LiHe₂⁶⁺ as a scalene triangle: a lower bound from the local energy of a combination of Slater functions

An electron moves around these fixed nuclei, with positions (x, y, z) in bohr:
  1: charge 3 at (−0.28, 0.026, 0)
  2: charge 2 at (0.375, 0.485, 0)
  3: charge 2 at (0.572, −0.571, 0)
E is the ground-state energy. In atomic units, without the constant repulsion between the nuclei, H = −∇²/2 + V, where V is the sum over the nuclei of −(charge)/(distance from the nucleus). Write Δ for ∇².
A variational calculation with many Gaussians gives E ≈ −9.293 (computed). The task is to prove a lower bound without a basis set.

Terms that are alike share a coefficient, and are written as sums:
  Σ is over all the nuclei
  Σ_A is over nucleus 1
  Σ_B is over nucleus 2
  Σ_C is over nucleus 3
  Σ_K is over the pair (1, 2), 0.80 apart
  Σ_L is over the pair (1, 3), 1.0 apart
  Σ_M is over the pair (2, 3), 1.1 apart
  Σ_T is over the triple (1, 2, 3)
Inside a sum, a, b and d are the electron's distances from the first, second and third nucleus. So |∇a| = 1 and Δa = 2/a, and c = ∇a·∇b is the cosine of the angle between the directions to the two nuclei. Also r² = x² + y² + z².

For a positive function P, which may have cusps but no kink across a surface, the local energy of φ = P is
  W = Hφ/φ = V − ΔP/(2P).
For any state ψ, integration by parts gives ⟨ψ|H − W|ψ⟩ = ∫|∇ψ − ψ∇φ/φ|²/2 ≥ 0, so E ≥ inf W (Barta's inequality). If P is a linear combination of fixed functions, W ≥ a given bound is one linear constraint on the coefficients for each point, so the best bound comes from linear programs, and needs no integrals. Only a few constraints are active. Adding a multiple of f to P changes W at the rate ((V − W)f − Δf/2)/P. The sum of these rates, weighted by the active constraints' Lagrange multipliers, is the rate at which the best bound starts to change, so it gives the coefficient's sign. The exception is an f that outgrows P far away, as a negative coefficient would then make P negative. Limits are for ε → 0⁺. Where W diverges, the constraint is that its leading coefficient is not negative, and the rates are those of that coefficient. The rates use the printed coefficients. Multipliers and optimized values are only computed. The multipliers add up to 1, apart from those where W diverges, and negligible ones are left out. “Proved” means that P > 0 and W ≥ the bound were verified for all configurations by interval arithmetic on boxes, with 1/r as a coordinate far away, and with each pole bounded through its coefficient. Proved bounds are rounded down, and the gaps and their percentages come from the bounds and E as printed.

Far away, W tends to −k²/2 if P falls off as exp(−kr), so the bound can only approach E if k ≤ √(−2E) ≈ 4.31. Start with equal orbitals on all the nuclei, P = Σ(exp(−3.8a)). At a nucleus, W has a pole with coefficient 3.8/P minus the charge. For one nucleus of each kind:
  nucleus 1: P ≈ 1.067, coefficient 0.561
  nucleus 2: P ≈ 1.065, coefficient 1.568
  nucleus 3: P ≈ 1.036, coefficient 1.668
No pole is negative, and E ≥ −13.1 is proved, which leaves a gap of 3.8 to the computed E. W is lowest at (0.16, −0.01, 0), 0.44 from nucleus 1, which is constraint (1).

Each new term comes from a scan of simple ones, with exponents and constants sized from the variational calculation. Every candidate in turn is added, with all the coefficients roughly optimized, and is set aside if that fails or makes them very large. One of the rest is picked by how close its bound comes to the computed E, with a penalty for a long formula. The other candidates shown are sampled afterwards, favouring those that gain, but leaving out any that beat it or nearly tie. Pairs of the candidates shown are tried too, though some may be skipped. A pair is kept only if it looks clearly better than those tried that include the term picked and have no tiny coefficient. The search also tries dropping a term that it added earlier. These tries are reported only when they are adopted.

Round 1. About 130 candidates are tried for a term βf, including these:
  f = Σ_B(exp(−3.8a)), Δf = Σ_B((14.44 − 7.6/a) exp(−3.8a)).
  f = Σ_K(exp(−3.8a)/(1 + b)), Δf = Σ_K((−7.6/(a(1 + b)) + 14.44/(1 + b) − 2/(b(1 + b)²) + 7.6c/(1 + b)² + 2/(1 + b)³) exp(−3.8a)).
  f = exp(−6√(0.5 + r²)), Δf = (36r²/(0.5 + r²) + 6r²/((0.5 + r²)√(0.5 + r²)) − 18/√(0.5 + r²)) exp(−6√(0.5 + r²)).
  f = z² exp(−6√(0.5 + r²)), Δf = (2 + 36r²z²/(0.5 + r²) + 6r²z²/((0.5 + r²)√(0.5 + r²)) − 42z²/√(0.5 + r²)) exp(−6√(0.5 + r²)).
  f = Σ_L(exp(−3.04a − 0.76b)), Δf = Σ_L((−6.08/a − 1.52/b + 0.5776(17 + 8c)) exp(−3.04a − 0.76b)).
  f = Σ_M(exp(−3.04a − 0.76b)), Δf = Σ_M((−6.08/a − 1.52/b + 0.5776(17 + 8c)) exp(−3.04a − 0.76b)).
  f = Σ_M((a − b)² exp(−1.9a − 1.9b)), Δf = Σ_M((4(a − b)/a − 3.8(a − b)²/a − 4(a − b)/b − 3.8(a − b)²/b + 4(1 − c) + 7.22(1 + c)(a − b)²) exp(−1.9a − 1.9b)).
With all the coefficients optimized again:
  f | rate at (1) | best β | bound
  Σ_B(exp(−3.8a)) | −0.16 | no gain (meaning under about 1% of what is left to gain)
  Σ_K(exp(−3.8a)/(1 + b)) | 0.84 | 2.4 | −12.6
  exp(−6√(0.5 + r²)) | 0.37 | 15 | −11.1
  z² exp(−6√(0.5 + r²)) | −0.033 | −10 | −12.7
  Σ_L(exp(−3.04a − 0.76b)) | 1.7 | 3.0 | −12.0
  Σ_M(exp(−3.04a − 0.76b)) | 0.80 | 0.52 | −12.9
  Σ_M((a − b)² exp(−1.9a − 1.9b)) | −0.69 | −2.4 | −12.6
Keep exp(−6√(0.5 + r²)), so that P = Σ(exp(−3.8a)) + β exp(−6√(0.5 + r²)).
With β = 14, E ≥ −11.09 is proved, which leaves a gap of 1.8.
At the optimum, the active constraints are:
  (1) (0.57, −0.03, 0), 0.54 from nucleus 3: multiplier 0.84
  (2) (−0.17, 0.07, 0), 0.12 from nucleus 1: multiplier 0.16

Round 2. About 130 candidates are tried for a term γf, including these:
  f = Σ_K((b − a) exp(−3.8b)), Δf = Σ_K((−2/a + 2/b − 15.2 + 7.6a/b − 14.44a + 14.44b + 7.6c) exp(−3.8b)).
  f = Σ_K(exp(−0.76a − 3.04b)), Δf = Σ_K((−1.52/a − 6.08/b + 0.5776(17 + 8c)) exp(−0.76a − 3.04b)).
  f = Σ_L(exp(−1.9a − 1.9b)/(a + b)), Δf = Σ_L((−3.8/(a(a + b)) − 3.8/(b(a + b)) + 7.22(1 + c)/(a + b) − 2/(a(a + b)²) − 2/(b(a + b)²) + 7.6(1 + c)/(a + b)² + 4(1 + c)/(a + b)³) exp(−1.9a − 1.9b)).
  f = Σ_A(a² exp(−6a)), Δf = Σ_A((6 − 36a + 36a²) exp(−6a)).
  f = Σ_M(ab exp(−1.9a − 1.9b)), Δf = Σ_M((2a/b + 2b/a − 3.8a(2 + c) − 3.8b(2 + c) + 2c + 7.22ab(1 + c)) exp(−1.9a − 1.9b)). It outgrows P far away, so γ ≥ 0.
  f = Σ_B(exp(−3.8a)).
With all the coefficients optimized again:
  f | rates at (1), (2) | weighted sum | best γ | bound
  Σ_K((b − a) exp(−3.8b)) | 0.57, 0.21 | 0.51 | 0.65 | −10.74
  Σ_K(exp(−0.76a − 3.04b)) | 0.22, −1.4 | −0.039 | no gain
  Σ_L(exp(−1.9a − 1.9b)/(a + b)) | 0.19, 0.32 | 0.21 | 0.42 | −11.02
  Σ_A(a² exp(−6a)) | −0.0096, −0.75 | −0.13 | −1.6 | −10.99
  Σ_M(ab exp(−1.9a − 1.9b)) | 0.41, −0.52 | 0.26 | 0.22 | −11.04
  Σ_B(exp(−3.8a)) | −0.029, −1.7 | −0.30 | −0.22 | −11.05
Keep Σ_K((b − a) exp(−3.8b)), so that P = Σ(exp(−3.8a)) + β exp(−6√(0.5 + r²)) + γ Σ_K((b − a) exp(−3.8b)).
With γ = 0.65 and β = 10, E ≥ −10.77 is proved, which leaves a gap of 1.5.

Round 3. So far k = 3.8. Try other values in P = Σ(exp(−ka)) + β exp(−6√(0.5 + r²)) + γ Σ_K((b − a) exp(−kb)), optimizing the coefficients for each:
  k = 3.1: −14.81
  k = 3.4: −11.48
  k = 3.7: −10.71
  k = 3.8: −10.74
  k = 4: −11.04
  k = 4.3: −11.63
Keep k = 3.7, so that P = Σ(exp(−3.7a)) + β exp(−6√(0.5 + r²)) + γ Σ_K((b − a) exp(−3.7b)).
With γ = 0.63 and β = 8, E ≥ −10.72 is proved, which leaves a gap of 1.4.
At the optimum, the active constraints are:
  (1) (0.48, −0.07, 0), 0.51 from nucleus 3: multiplier 0.51
  (2) (−0.133, 0.055, 0), 0.15 from nucleus 1: multiplier 0.49
  (3) (0.375 + ε, 0.485, 0), on nucleus 2: the coefficient of 1/ε in W, multiplier 0.15

Round 4. About 130 candidates are tried for a term δf, including these:
  f = Σ_K(a exp(−3.7b)), Δf = Σ_K((2/a − 7.4a/b + 13.69a − 7.4c) exp(−3.7b)). It outgrows P far away, so δ ≥ 0.
  f = Σ_L(exp(−1.85a − 3.7b)), Δf = Σ_L((−3.7/a − 7.4/b + 3.4225(5 + 4c)) exp(−1.85a − 3.7b)).
  f = Σ_L(exp(−1.85a − 1.85b)), Δf = Σ_L((−3.7/a − 3.7/b + 6.845(1 + c)) exp(−1.85a − 1.85b)).
  f = Σ_L(exp(−2.96a − 0.74b)), Δf = Σ_L((−5.92/a − 1.48/b + 0.5476(17 + 8c)) exp(−2.96a − 0.74b)).
  f = Σ_C(exp(−3.7a)/(1 + a)), Δf = Σ_C((−7.4/(a(1 + a)) + 13.69/(1 + a) − 2/(a(1 + a)²) + 7.4/(1 + a)² + 2/(1 + a)³) exp(−3.7a)).
  f = Σ_K(exp(−2.96a − 0.74b)), Δf = Σ_K((−5.92/a − 1.48/b + 0.5476(17 + 8c)) exp(−2.96a − 0.74b)).
With all the coefficients optimized again:
  f | rates at (1), (2), (3) | weighted sum | best δ | bound
  Σ_K(a exp(−3.7b)) | −0.31, −1.3, 2.3 | −0.45 | no gain
  Σ_L(exp(−1.85a − 3.7b)) | 0.25, −0.073, −0.015 | 0.089 | no gain
  Σ_L(exp(−1.85a − 1.85b)) | 0.77, −0.24, −0.11 | 0.26 | 0.095 | −10.69
  Σ_L(exp(−2.96a − 0.74b)) | 0.13, 1.1, −0.14 | 0.58 | 0.57 | −10.63
  Σ_C(exp(−3.7a)/(1 + a)) | −0.51, −0.36, −0.031 | −0.44 | −0.59 | −10.47
  Σ_K(exp(−2.96a − 0.74b)) | −0.15, 1.8, −0.20 | 0.78 | 0.16 | −10.67
Keep Σ_C(exp(−3.7a)/(1 + a)), so that P = Σ(exp(−3.7a)) + β exp(−6√(0.5 + r²)) + γ Σ_K((b − a) exp(−3.7b)) + δ Σ_C(exp(−3.7a)/(1 + a)).
With δ = −0.59, γ = 0.64 and β = 7, E ≥ −10.48 is proved, which leaves a gap of 1.2.
At the optimum, the active constraints are:
  (1) (−0.113, 0.088, 0), 0.18 from nucleus 1: multiplier 1
  (2) (0.375 + ε, 0.485, 0), on nucleus 2: the coefficient of 1/ε in W, multiplier 0.18
  (3) (0.572 + ε, −0.571, 0), on nucleus 3: the coefficient of 1/ε in W, multiplier 0.057

Round 5. About 130 candidates are tried for a term ηf, including these:
  f = Σ_A(a² exp(−6a)).
  f = Σ_K(b exp(−3.7a)), Δf = Σ_K((2/b − 7.4b/a + 13.69b − 7.4c) exp(−3.7a)). It outgrows P far away, so η ≥ 0.
  f = Σ_K((a − b) exp(−3.7a)), Δf = Σ_K((2/a − 7.4(a − b)/a − 2/b + 7.4(c − 1) + 13.69(a − b)) exp(−3.7a)).
  f = Σ_L(exp(−2.96a − 0.74b)).
  f = Σ_M(ab exp(−1.85a − 1.85b)), Δf = Σ_M((2a/b + 2b/a − 3.7a(2 + c) − 3.7b(2 + c) + 2c + 6.845ab(1 + c)) exp(−1.85a − 1.85b)). It outgrows P far away, so η ≥ 0.
With all the coefficients optimized again:
  f | rates at (1), (2), (3) | weighted sum | best η | bound
  Σ_A(a² exp(−6a)) | −0.33, −0.018, −0.0092 | −0.33 | −1.5 | −10.24
  Σ_K(b exp(−3.7a)) | −2.5, −0.090, −0.10 | −2.5 | no gain
  Σ_K((a − b) exp(−3.7a)) | 1.5, −0.055, 0.0031 | 1.5 | 0.087 | −10.41
  Σ_L(exp(−2.96a − 0.74b)) | 0.79, −0.15, −0.13 | 0.76 | 0.48 | −10.34
  Σ_M(ab exp(−1.85a − 1.85b)) | −0.38, −0.25, −0.32 | −0.44 | no gain
Keep Σ_A(a² exp(−6a)), so that P = Σ(exp(−3.7a)) + β exp(−6√(0.5 + r²)) + γ Σ_K((b − a) exp(−3.7b)) + δ Σ_C(exp(−3.7a)/(1 + a)) + η Σ_A(a² exp(−6a)).
With η = −1.5, δ = −0.58, γ = 0.63 and β = 13, E ≥ −10.25 is proved, which leaves a gap of 0.96.
At the optimum, the active constraints are:
  (1) (0.618, −0.038, 0), 0.53 from nucleus 3: multiplier 0.9
  (2) (−0.37, 0.45, 0), 0.43 from nucleus 1: multiplier 0.1
  (3) (0.375 + ε, 0.485, 0), on nucleus 2: the coefficient of 1/ε in W, multiplier 0.18
  (4) (0.572 + ε, −0.571, 0), on nucleus 3: the coefficient of 1/ε in W, multiplier 0.1

Round 6. About 130 candidates are tried for a term ζf, including these:
  f = Σ_M(exp(−1.85a − 1.85b)), Δf = Σ_M((−3.7/a − 3.7/b + 6.845(1 + c)) exp(−1.85a − 1.85b)).
  f = Σ_K(a exp(−3.7b)). It outgrows P far away, so ζ ≥ 0.
  f = Σ_M((b² − a²) exp(−10b)), Δf = Σ_M((20a²/b − 60b − 100a² + 40ac + 100b²) exp(−10b)).
  f = Σ_M((a − b)² exp(−1.85a − 1.85b)), Δf = Σ_M((4(a − b)/a − 3.7(a − b)²/a − 4(a − b)/b − 3.7(a − b)²/b + 4(1 − c) + 6.845(1 + c)(a − b)²) exp(−1.85a − 1.85b)).
  f = Σ_K((a + b)² exp(−1.85a − 1.85b)), Δf = Σ_K((4(a + b)/a − 3.7(a + b)²/a + 4(a + b)/b − 3.7(a + b)²/b + 4(1 + c) − 14.8(1 + c)(a + b) + 6.845(1 + c)(a + b)²) exp(−1.85a − 1.85b)). It outgrows P far away, so ζ ≥ 0.
With all the coefficients optimized again:
  f | rates at (1), (2), (3), (4) | weighted sum | best ζ | bound
  Σ_M(exp(−1.85a − 1.85b)) | 2.9, −0.16, −0.036, −0.054 | 2.6 | 0.027 | −10.18
  Σ_K(a exp(−3.7b)) | 0.016, −0.58, 2.3, −0.083 | 0.36 | 0.087 | −10.22
  Σ_M((b² − a²) exp(−10b)) | 0.41, −0.00012, −0.000083, −19 | −1.5 | −0.045 | −10.18
  Σ_M((a − b)² exp(−1.85a − 1.85b)) | −1.8, −0.061, 0.45, 0.55 | −1.5 | −0.58 | −10.15
  Σ_K((a + b)² exp(−1.85a − 1.85b)) | 1.2, 0.70, −0.64, −0.38 | 1.0 | 0.033 | −10.22
Keep Σ_M((a − b)² exp(−1.85a − 1.85b)), so that P = Σ(exp(−3.7a)) + β exp(−6√(0.5 + r²)) + γ Σ_K((b − a) exp(−3.7b)) + δ Σ_C(exp(−3.7a)/(1 + a)) + η Σ_A(a² exp(−6a)) + ζ Σ_M((a − b)² exp(−1.85a − 1.85b)).
With ζ = −0.6, η = −1, δ = −0.5, γ = 0.55 and β = 11, E ≥ −10.19 is proved, which leaves a gap of 0.90.

Round 7. About 120 candidates are tried for a term κf, including these:
  f = Σ_L(exp(−3.7a)/(1 + b)), Δf = Σ_L((−7.4/(a(1 + b)) + 13.69/(1 + b) − 2/(b(1 + b)²) + 7.4c/(1 + b)² + 2/(1 + b)³) exp(−3.7a)).
  f = Σ_T((a + b + d) exp(−1.3a − 1.3b − 1.3d)).
  f = Σ_B(a³ exp(−3.7a)), Δf = Σ_B((12a − 29.6a² + 13.69a³) exp(−3.7a)). It outgrows P far away, so κ ≥ 0.
  f = Σ_L((a − b) exp(−3.7a)), Δf = Σ_L((2/a − 7.4(a − b)/a − 2/b + 7.4(c − 1) + 13.69(a − b)) exp(−3.7a)).
  f = Σ_M(exp(−1.85a − 1.85b)).
  f = z² exp(−6√(0.2 + r²)), Δf = (2 + 36r²z²/(0.2 + r²) + 6r²z²/((0.2 + r²)√(0.2 + r²)) − 42z²/√(0.2 + r²)) exp(−6√(0.2 + r²)).
  f = Σ_B(exp(−3.7a)), Δf = Σ_B((13.69 − 7.4/a) exp(−3.7a)).
With all the coefficients optimized again:
  f | best κ | bound
  Σ_L(exp(−3.7a)/(1 + b)) | 1.2 | −10.06
  Σ_T((a + b + d) exp(−1.3a − 1.3b − 1.3d)) | no gain
  Σ_B(a³ exp(−3.7a)) | no gain
  Σ_L((a − b) exp(−3.7a)) | no gain
  Σ_M(exp(−1.85a − 1.85b)) | −0.20 | −10.12
  z² exp(−6√(0.2 + r²)) | −1.0 | −10.11
  Σ_B(exp(−3.7a)) | −0.35 | −10.01
Keep Σ_B(exp(−3.7a)), so that P = Σ(exp(−3.7a)) + β exp(−6√(0.5 + r²)) + γ Σ_K((b − a) exp(−3.7b)) + δ Σ_C(exp(−3.7a)/(1 + a)) + η Σ_A(a² exp(−6a)) + ζ Σ_M((a − b)² exp(−1.85a − 1.85b)) + κ Σ_B(exp(−3.7a)).
With κ = −0.35, ζ = −0.3, η = −0.3, δ = −0.56, γ = 0.33 and β = 11, E ≥ −10.04 is proved, which leaves a gap of 0.75.

In all, P = Σ(exp(−3.7a)) + 11 exp(−6√(0.5 + r²)) + 0.33 Σ_K((b − a) exp(−3.7b)) − 0.56 Σ_C(exp(−3.7a)/(1 + a)) − 0.3 Σ_A(a² exp(−6a)) − 0.3 Σ_M((a − b)² exp(−1.85a − 1.85b)) − 0.35 Σ_B(exp(−3.7a))
gives E ≥ −10.04. The gap is 8.0% of the binding energy, −E.